The monomer–dimer gas on a two-dimensional net with coordination 6 and 7

The infinite net has sites A, B and C in each cell (r₁,r₂). The bonds are A–A(0,1), A–B, A–B(0,−1), A–B(0,1), A–C(−1,0), A–C(−1,−1), B–B(0,1), B–C, B–C(0,−1), C–C(0,1) and their translates, where a bare letter means cell 0. Dimers cover bonds, no two sharing a site, with activity z = 1. Bound the pressure p = lim (ln Z)/N per site.

Bounds are rounded outwards (lower ones down, upper ones up). Gaps and percentages come from the printed numbers.

By Heilmann–Lieb the matching polynomial's roots are real, with squares x ≤ 4(7 − 1) = 24. So p is the mean of g(x) = ½ ln(1 + x), whose derivatives alternate in sign. By Godsil, ⟨xᵏ⟩ counts closed walks of length 2k on the tree of self-avoiding paths.

From A or B, the paths of 1, 2, … steps number 7, 40, 208, 1050, 5272, and the closed walks of 2, 4, … steps 7, 7² + 5×6 + 2×5 = 89, 7³ + 2×7×40 + 5×6² + 2×5² + 208 = 1341, then 21881 and 373855.
From C, the paths of 1, 2, … steps number 6, 34, 186, 970, 4846, and the closed walks of 2, 4, … steps 6, 6² + 4×6 + 2×5 = 70, 6³ + 2×6×34 + 4×6² + 2×5² + 186 = 1004, then 15926 and 267760.
With eight rings of 3 bonds per cell, the mean first departs from that on the tree of all non-reversing paths at k = 3: 3734/3 − 6×8/3 = 3686/3.

For k = 0, 1, …, the moments mₖ = ⟨xᵏ⟩ begin 1, 20/3, 248/3, 3686/3, 19896, 338490, 17836046/3, 320320034/3. The means of (24 − x)xᵏ begin 52/3, 232/3, 2266/3, 9592, 139014, 6535234/3.

A Gauss, Radau or Lobatto rule replaces the spectrum by a few weighted nodes with the same moments up to order K, fixing none, one or both ends of x's range as nodes. The others are the roots of a polynomial that is orthogonal under the weight which vanishes at those ends. The rule integrates a Hermite interpolant of g, whose remainder has one sign, so rules with a node at 0 give lower bounds and the others upper bounds.
K = 1: Lobatto gives (13/18) g(0) + (5/18) g(24), so p ≥ 0.447.
   Gauss gives g(20/3), so p ≤ 1.019.
K = 2: Radau gives (43/93) g(0) + (50/93) g(62/5), so p ≥ 0.697.
   Radau gives (338/381) g(58/13) + (43/381) g(24) ≈ 0.753 + 0.182, so p ≤ 0.935.
K = 3: Lobatto gives (889/2266) g(0) + 0.5563 g(1133/116) + (509/9906) g(24) ≈ 0 + 0.6610 + 0.0827, so p ≥ 0.743.
   Gauss, from the roots of 172x² − 3049x + 6108, gives 0.667404 g(2.30229) + 0.33260 g(15.424) ≈ 0.39865 + 0.46543, so p ≤ 0.865.
K = 4: Radau, from the roots of 3054x² − 69908x + 304007, gives 0.29742 g(0) + 0.47384 g(5.837) + 0.22874 g(17.05) ≈ 0 + 0.455 + 0.331, so p ≥ 0.786.
   Radau, from the roots of 16002x² − 242660x + 385319, gives 0.6012 g(1.802) + 0.3749 g(13.36) + 0.02393 g(24) ≈ 0.310 + 0.499 + 0.039, so p ≤ 0.848.
K = 5: Lobatto, from the roots of 385319x² − 7886832x + 29239749, gives 0.26783 g(0) + 0.45163 g(4.863) + 0.26951 g(15.606) + 0.011027 g(24) ≈ 0 + 0.3994 + 0.3786 + 0.0177, so p ≥ 0.795.
   Gauss, from the roots of 271253x³ − 7593108x² + 51534583x − 49146478, gives 0.4844 g(1.136) + 0.3462 g(8.863) + 0.16941 g(17.994) ≈ 0.1838 + 0.3962 + 0.2494, so p ≤ 0.830.

Gaps are relative to the last row's midpoint, p ≈ 0.815, and K = 9 is skipped.
K | p ≥ | p ≤ | gap/p
6 | 0.806 | 0.825 | 2.3%
7 | 0.809 | 0.820 | 1.3%
8 | 0.8121 | 0.8183 | 0.76%
10 | 0.8139 | 0.8161 | 0.27%
These rules and 10 exact moments took 1 s. The Mayer series begins 10/3 − 62/3 + 1843/9 − 2487 ≈ −2300, with growing terms. At K = 8, knowing only x ≤ 48 gives p ≤ 0.8190, and having no ceiling p ≤ 0.8196, which multiply the gap by 1.1 and 1.2.

The covered share of the sites is ρ = ⟨zx/(1 + zx)⟩. Its derivatives in x alternate too, and the rules without the top node are Padé approximants. These are the first few.
ρ ≤ 20z/(3 + 20z) ≤ 0.8696
ρ ≥ 100z/(15 + 186z) ≥ 0.4975
ρ ≤ (3440z + 18324z²)/(516 + 9147z + 18324z²) ≤ 0.7777
ρ ≥ (61080z + 640768z²)/(9162 + 209724z + 912021z²) ≥ 0.6206
K = 10 gives 0.685 ≤ ρ ≤ 0.696. The Bethe approximation, which ignores rings, gives p ≈ 0.8180, and that lies 0.23% of p above the upper bound.